A parabolic quantum dot with Dresselhaus coupling in a magnetic field

An electron in the continuum plane has H = ½π² + 1.125r² + (1/3)(σ_xπ_x − σ_yπ_y), with π = p + 2(−y, x) for a field B = 4, Pauli matrices σ and ħ = m = e = 1. Enclose E, the lowest level with J = L_z − σ_z/2 = −3/2.

Bounds, including intermediate ones, are rounded outwards (lower ones down, upper ones up). Relative gaps and percentages come from the printed numbers.

The Fock–Darwin frequencies are Ω = √(2.25 + 4) = 2.5 and Ω ± B/2 = 4.5 and 0.5. With n₊ and n₋ circular quanta, L_z = n₊ − n₋ and the energy is 2.5 + 4.5n₊ + ½n₋. The coupling raises n₊ while turning ↓ to ↑, with the squared element (1/3·4.5)²(n₊ + 1)/2.5 = 0.9(n₊ + 1), and raises n₋ while turning ↑ to ↓, with (1/90)(n₋ + 1). The sector is a chain with energies aᵢ and bonds bᵢ from i to i + 1:
i | n₊, n₋, spin | aᵢ | bᵢ²
0 | 0, 1, ↑ | 3 | 1/45
1 | 0, 2, ↓ | 3.5 | 0.9
2 | 1, 2, ↑ | 8 | 1/30
3 | 1, 3, ↓ | 8.5 | 1.8
4 | 2, 3, ↑ | 13 | 2/45
5 | 2, 4, ↓ | 13.5 | 2.7
6 | 3, 4, ↑ | 18 | 1/18

Read as a gauge field, the coupling costs 1/9, and the diamagnetic inequality gives H ≥ 1.5 − 1/9 = 25/18. Completing a square on each mode instead leaves 2.5 − 0.2 for ↓ and 2.5 − 1/45 for ↑, so H ≥ 2.3.

Cutting the chain gives upper bounds. For lower bounds, Cauchy–Schwarz trades each bond b of the tail for shifts −w and −b²/w of its two sites. If the tail then stays above ε, there are at most as many levels below ε as negative pivots dᵢ = aᵢ − ε − bᵢ²/dᵢ₊₁.

Keep 3 sites, with w alternating between 0.0062 and 0.18 from b₂ on. Site 3 becomes 8.5 − 0.18 − (1/30)/0.0062 ≥ 2.943655, and site 4 becomes 13 − 0.0062 − 1.8/0.18 ≥ 2.993800. Every two sites these rise by 3.2 and 0. At ε = 2.941565:
  d₂ = 5.058435 − 0.0062 ≈ 5.052235
  d₁ = 0.558435 − 0.9/5.052235 ≈ 0.38029602
  d₀ = 0.058435 − (1/45)/0.38029602 ≈ 0.00000099
With no negative pivots, E ≥ 2.941565. The plain cut at ε = 2.941595 has
  d₂ = 5.058405
  d₁ = 0.558405 − 0.9/5.058405 ≈ 0.3804833
  d₀ = 0.058405 − (1/45)/0.3804833 ≈ −0.00000025
With one negative pivot, E ≤ 2.941595.

Keep 5 sites, with w alternating between 0.0043 and 0.18 from b₄ on. Site 5 becomes 13.5 − 0.18 − (2/45)/0.0043 ≥ 2.98408268733, and site 6 becomes 18 − 0.0043 − 2.7/0.18 ≥ 2.99570000000. Every two sites these rise by 2.4 and 0. At ε = 2.94156586855:
  d₄ = 10.05843413145 − 0.0043 ≈ 10.05413413
  d₃ = 5.55843413145 − 1.8/10.05413413 ≈ 5.3794032993
  d₂ = 5.05843413145 − (1/30)/5.3794032993 ≈ 5.052237657328
  d₁ = 0.55843413145 − 0.9/5.052237657328 ≈ 0.3802952430914
  d₀ = 0.05843413145 − (1/45)/0.3802952430914 ≈ 0.0000000000063
With no negative pivots, E ≥ 2.94156586855. The plain cut at ε = 2.94156586897 has
  d₄ = 10.05843413103
  d₃ = 5.55843413103 − 1.8/10.05843413 ≈ 5.379479835
  d₂ = 5.05843413103 − (1/30)/5.379479835 ≈ 5.05223774507
  d₁ = 0.55843413103 − 0.9/5.05223774507 ≈ 0.380295245765
  d₀ = 0.05843413103 − (1/45)/0.380295245765 ≈ −0.0000000000029
With one negative pivot, E ≤ 2.94156586897.

In exact arithmetic, with gaps relative to the oscillator energy 2.5:
sites | first w | lower | upper | relative gap | seconds
1 | 0.059 | 2.940 | 3.001 | 0.024 | 0.04
2 | 0.18 | 2.941 | 2.959 | 0.0072 | 0.04
3 | 0.0062 | 2.941565 | 2.941595 | 1.2e-5 | 0.04
4 | 0.18 | 2.94156586 | 2.94156681 | 3.8e-7 | 0.05
5 | 0.0043 | 2.94156586855 | 2.94156586897 | 1.7e-10 | 0.05

The eigenstate's weights on sites 0 to 4 are about 0.86275, 0.13257, 0.00467, 5.4e-6 and 9.6e-8 (uncertified). They give ⟨σ_z⟩ ≈ 0.735. Second-order perturbation theory from site 0 gives 3 − (1/45)/0.5 ≈ 2.9556, which is above the best upper bound by 0.56% of 2.5.

The lowest level at six values of J:
J | without the coupling | lower | upper
3/2 | 7 | 6.63020 | 6.63021
1/2 | 2.5 | 2.30808 | 2.30809
−1/2 | 2.5 | 2.46847 | 2.46848
−3/2 | 3 | 2.94156 | 2.94157
−5/2 | 3.5 | 3.41768 | 3.41769
−7/2 | 4 | 3.89599 | 3.89600
Of these, J = 1/2 is the lowest. Any other J has n₊ ≥ 2 or n₋ ≥ 4, so its quanta carry at least 2. Completing squares with a share 0.3 of that energy absorbs the coupling, and leaves at least 2.5 + 0.7·2 + min(−0.2/0.3, −(1/45)/0.3) ≥ 3.233, so J = 1/2 is the ground state.